Classical Heisenberg spins on the simple cubic lattice, with J₁, J₂ and J₅

The infinite simple cubic lattice consists of the integer points (x, y, z), with metric R² = x² + y² + z². Each site has a classical unit vector S in three dimensions, and H = Σ J Sᵢ·Sⱼ, counting each pair once, with couplings labelled by symmetry class.

class | R² | example | pairs per site
1 | 1 | (0,0,0) to (1,0,0) | 3
2 | 2 | (0,0,0) to (1,1,0) | 6
5 | 5 | (0,0,0) to (2,1,0) | 12

Bound the ground-state energy per site, E₀, for (J₁, J₂, J₅) = (4, 2, −1), (4, −3, −1), (10, 3, −9) and (3, 1, −1).

Decimal bounds are rounded outwards (lower ones down, upper ones up). The field that saturates the spins is rounded up, and gaps come from the printed bounds.

The Luttinger–Tisza method relaxes |S| = 1 on every site to ⟨|S|²⟩ = 1 on average. The energy is then a quadratic form in Fourier modes, so E₀ ≥ min λ(k), where λ is Λ = ½ Σ J e^(ik·r), summed over the separations r. Here k·r = ux + vy + wz.
Λ = J₁(cos u + cos v + cos w) + 2J₂(cos u cos v + cos u cos w + cos v cos w) + 2J₅(cos 2u cos v + cos 2u cos w + cos u cos 2v + cos u cos 2w + cos 2v cos w + cos v cos 2w)

Symmetric points of the zone give:
k₁ = (0°, 0°, 0°): 3J₁ + 6J₂ + 12J₅
k₂ = (180°, 0°, 0°): J₁ − 2J₂ + 4J₅
k₃ = (180°, 180°, 0°): −J₁ − 2J₂ − 4J₅
k₄ = (180°, 180°, 180°): 6J₂ − 3J₁ − 12J₅

For (4, 2, −1), in terms of each class's mean C = ⟨Sᵢ·Sⱼ⟩, the energy per site is E = 12C₁ + 12C₂ − 12C₅ ≥ −36. A squared sum of the spins a, b, c, … of a cluster is never negative, and averaging it over the cluster's symmetry images constrains these means. Brackets give the classes of its pairs. Elaborate squares can do better than simple ones, but are listed only where they match the best bound from λ.
On the 6-site cluster a (0,−1,0), b (0,0,0), c (1,0,0), d (2,0,0), e (0,1,0), f (0,0,1) [ab, bc, be, bf, cd in class 1; ac, af, ce, cf, ef in 2; ae, bd in a further class 4, with R² = 4; ad, de, df in 5], ⟨|a + b + c − d + e + f|²⟩ = 6 + 6C₁ + 10C₂ − 6C₅, so L₁ = 3 + 3C₁ + 5C₂ − 3C₅ ≥ 0.
On the 5-site cluster a (−1,0,0), b (0,0,0), c (1,0,0), d (0,2,0), e (0,0,1) [ab, bc, be in 1; ae, ce in 2; ac, bd in 4; ad, cd, de in 5], L₂ = ⟨|a + b + c − d + e|²⟩ = 5 + 6C₁ + 4C₂ − 6C₅ ≥ 0. So E + 32/3 = (4/3)L₁ + (4/3)L₂ ≥ 0.
In floating point, λ = 12, −4, −4, 12 at the symmetric points. A numerical search suggests the line k = (180°, q, q). Along it, with t = cos q, λ = −8t³ + 12t² − 8, which is least at t = 0. The least found is −8, at k = (180°, 90°, 90°). A grid of N steps along each reciprocal period misses at most B(2π/N)²/8, where B sums bounds on Λ's second derivatives in those phases. With B = 96, the grids N = 8, 64, 8192 (refined only where needed, in interval arithmetic) each have the least λ = −8, and so prove E₀ ≥ −15.5, −8.12, −8.0001, in 0.4 s.
Coplanar spins at azimuth k·r on the site at r, with k = (180°, 90°, 90°), all at polar angle 90° (as whenever none is given), have C = (−1/3, 0, 1/3) and E = −8. So −8.0001 ≤ E₀ ≤ −8. Relative to the size of the upper bound, the gaps were 350% (bonds), 33% (squares) and 0.0013% (Luttinger–Tisza, all from the grid and rounding). The lower bound used only ⟨|S|²⟩ = 1, so it holds for every mode. The uniform mode has eigenvalue 12, so at magnetization M, E ≥ −8.0001 + 20.0001M², and a field h ≥ 40.01, which adds −hM, saturates the spins.

For (4, −3, −1), E = 12C₁ − 18C₂ − 12C₅ ≥ −42.
On the parallelogram a (−1,0,0), b (0,0,0), c (0,1,0), d (1,1,0) [ab, bc, cd in 1; ac, bd in 2; ad in 5], ⟨|c + d − a − b|²⟩ = 4 + 2C₁ − 4C₂ − 2C₅, so L₃ = 2 + C₁ − 2C₂ − C₅ ≥ 0.
On (0,0,0), (1,0,0), (2,1,0) [ab in 1; bc in 2; ac in 5], L₄ = ⟨|a + b − c|²⟩ = 3 + 2C₁ − 2C₂ − 2C₅ ≥ 0. So E + 21 = 6L₃ + 3L₄ ≥ 0.
Here λ = −18, 6, 6, −18 at the symmetric points. A numerical search suggests the line k = (q, q, q). Along it, with t = cos q, λ = −24t³ − 18t² + 24t, which is least at t = −0.8792. The least found is −18.7039, at k = (151.5°, 151.5°, 151.5°). With B = 108, the grids N = 8, 64, 8192 have the least λ = −18.4853, −18.7036, −18.7039, and so prove E₀ ≥ −26.9, −18.84, −18.7040, in 0.8 s.
Coplanar spins with k = (151.5°, 151.5°, 151.5°) have C = (−0.8788, 0.7723, −0.4786) and E ≤ −18.7038. So −18.7040 ≤ E₀ ≤ −18.7038. The gaps were 125% (bonds), 12% (squares) and 0.0011% (Luttinger–Tisza, all from the grid and rounding).

For (10, 3, −9), E = 30C₁ + 18C₂ − 108C₅ ≥ −156.
On (0,0,0), (2,1,0), (1,2,0) [bc in 2; ab, ac in 5], ⟨|b + c − 2a|²⟩ = 6 + 2C₂ − 8C₅, so L₅ = 3 + C₂ − 4C₅ ≥ 0.
On a (−1,−1,0), b (0,0,0), c (1,0,0), d (0,1,0) [bc, bd in 1; ab, cd in 2; ac, ad in 5], L₆ = ⟨|b + c + d − 2a|²⟩ = 7 + 4C₁ − 2C₂ − 8C₅ ≥ 0. So E + 2925/34 = (42/17)L₂ + (267/17)L₅ + (129/34)L₆ ≥ 0.
Here λ = −60, −32, 20, 96 at the symmetric points. The least found is −60, at k₁. With B = 606, the grids N = 8, 64, 8192 each have the least λ = −60, and so prove E₀ ≥ −106.8, −60.74, −60.0001.
Collinear spins with k = (0°, 0°, 0°) have C = (1, 1, 1) and E = −60. So −60.0001 ≤ E₀ ≤ −60. The gaps were 160% (bonds), 43% (squares) and 0.00017% (Luttinger–Tisza, all from the grid and rounding).

For (3, 1, −1), E = 9C₁ + 6C₂ − 12C₅ ≥ −27. Better, E + 669/68 = (24/17)L₂ + (21/34)L₅ + (9/68)L₆ ≥ 0.
Here λ = 3, −3, −1, 9 at the symmetric points. A numerical search suggests the line k = (180°, q, q). Along it, with t = cos q, λ = −8t³ + 10t² + 2t − 7, which is least at t = −0.0902. The least found is −7.0932, at k = (180°, 95.2°, 95.2°). With B = 81, the grids N = 8, 64, 8192 have the least λ = −7, −7.09243, −7.09317, and so prove E₀ ≥ −13.3, −7.191, −7.0932, in 0.4 s.
Coplanar spins with k = (180°, 95.2°, 95.2°) have C = (−0.393755, 0.063160, 0.327361) and E ≤ −7.0931. So −7.0932 ≤ E₀ ≤ −7.0931. The gaps were 281% (bonds), 39% (squares) and 0.0014% (Luttinger–Tisza, all from the grid and rounding).